Stretching zero-point energy of TeBr₂

Consider the 2 bonds of TeBr₂, leaving out all other motion: 1 and 2 are Te–Br (2.512 Å, a = 1.4 Å⁻¹). With Δrᵢ a bond's extension and aᵢ its Morse parameter, let xᵢ = aᵢΔrᵢ ∈ ℝ, pᵢ = −i∂/∂xᵢ and yᵢ = 1 − exp(−xᵢ). Wilson's kinetic matrix and B3LYP/def2-TZVPP force constants, rounded and without couplings under 0.4%, give symmetric matrices g and f. In cm⁻¹, H = p·gp + y·fy, with

p·gp = 0.673(p₁² + p₂²) − 0.1p₁p₂,
y·fy = 22800(y₁² + y₂²) + 4100y₁y₂.

Bound its lowest eigenvalue E. All claims are about this model, not about experiment.

Bounds, including any figure marked "at least" or "at most", are rounded outwards (lower ones down, upper ones up); within lower bounds, ε and d·η/2 are rounded up, and the bonds' energies down. The percentages below come from the printed numbers.

Uncoupled, each bond would be a Morse oscillator with energy √(gᵢᵢfᵢᵢ) − gᵢᵢ/4, in all 2·123.7043 = 247.4086. Since |2gᵢⱼpᵢpⱼ| ≤ ε(gᵢᵢpᵢ² + gⱼⱼpⱼ²) for ε = |gᵢⱼ|/√(gᵢᵢgⱼⱼ), and likewise for f, paying for the cross terms leaves the shares (0.925, 0.925) of the gᵢᵢ and (0.91, 0.91) of the fᵢᵢ. So E ≥ 2·113.49 = 226.98, and with one quantum in bond 1 the next level is at least 453.03.

Completing a square with any vector field F(x) gives p·gp ≥ div F − F·g⁻¹F. Take F = N(y − η) for a matrix N with diagonal d, so that div F = Σdᵢ(1 − yᵢ), and put η = f⁻¹d/2. What remains is a quadratic form, and

E ≥ tr N − d·η/2 whenever f − Nᵀg⁻¹N ⪰ 0.

For N = diag(122.4, 122.4) that matrix has the pivots 415, 54.7, and E ≥ 244.8 − 0.31. The choice N = √(gf) makes the matrix vanish. Its trace is half the sum of the harmonic frequencies 245.0, 248.8, which before their rounding is at least 246.90854. It has d = (123.45, 123.45) and η = (0.00248, 0.00248), whose unrounded values give d·η/2 ≤ 0.30666. A rounded version that passes the test exactly is N = [123.45, 0.97; 0.97, 123.45], which gives 246.5933.

From above, take the product of exp(−bᵢ(1 − mᵢ)xᵢ + bᵢyᵢ), with b = (184.1, 184.1) and means ⟨y⟩ = m = (0.00249, 0.00249). Its energy is 123.591 (kinetic) + 123.537 (variances) + 0.308 (m·fm). Ritz's method multiplies it by polynomials in y. Each distance below is to the best opposite bound, 246.602714 or 246.602717, relative to the anharmonic correction 0.30666.

method | bound | distance | time
N diagonal | ≥ 244.49 | 689% | 20 ms
N full (4 entries) | ≥ 246.60188 | 0.27% | 1 ms
degree 0 (1 function) | ≤ 247.44 | 273% | 10 ms
degree 2 (6 functions) | ≤ 246.6072 | 1.5% | 10 ms
degree 4 (15 functions) | ≤ 246.602749 | 0.011% | 10 ms
degree 6 (28 functions) | ≤ 246.602717 | 0.00098% | 10 ms

Temple's inequality, with the variance 0.0003102 at degree 6 and the next level's bound 453.03, gives E ≥ 246.602714. That beats the full N. So 246.602714 ≤ E ≤ 246.602717 for TeBr₂, and the uncoupled value is too high by at least 0.80.

Relative to the diagonal, bonds 1 and 2 are coupled by −0.074 in g and 0.090 in f, and their y's have correlation −0.082 in the Ritz state. Ignoring it costs at most 2.2 from below (N diagonal) and at most 0.84 from above (a product).

Gaps and ratios use the printed bounds unless stated. Intermediate decimals and uncertified values are each rounded from full precision. The final lower bound is from Temple's inequality. The rounded N that is printed proves less.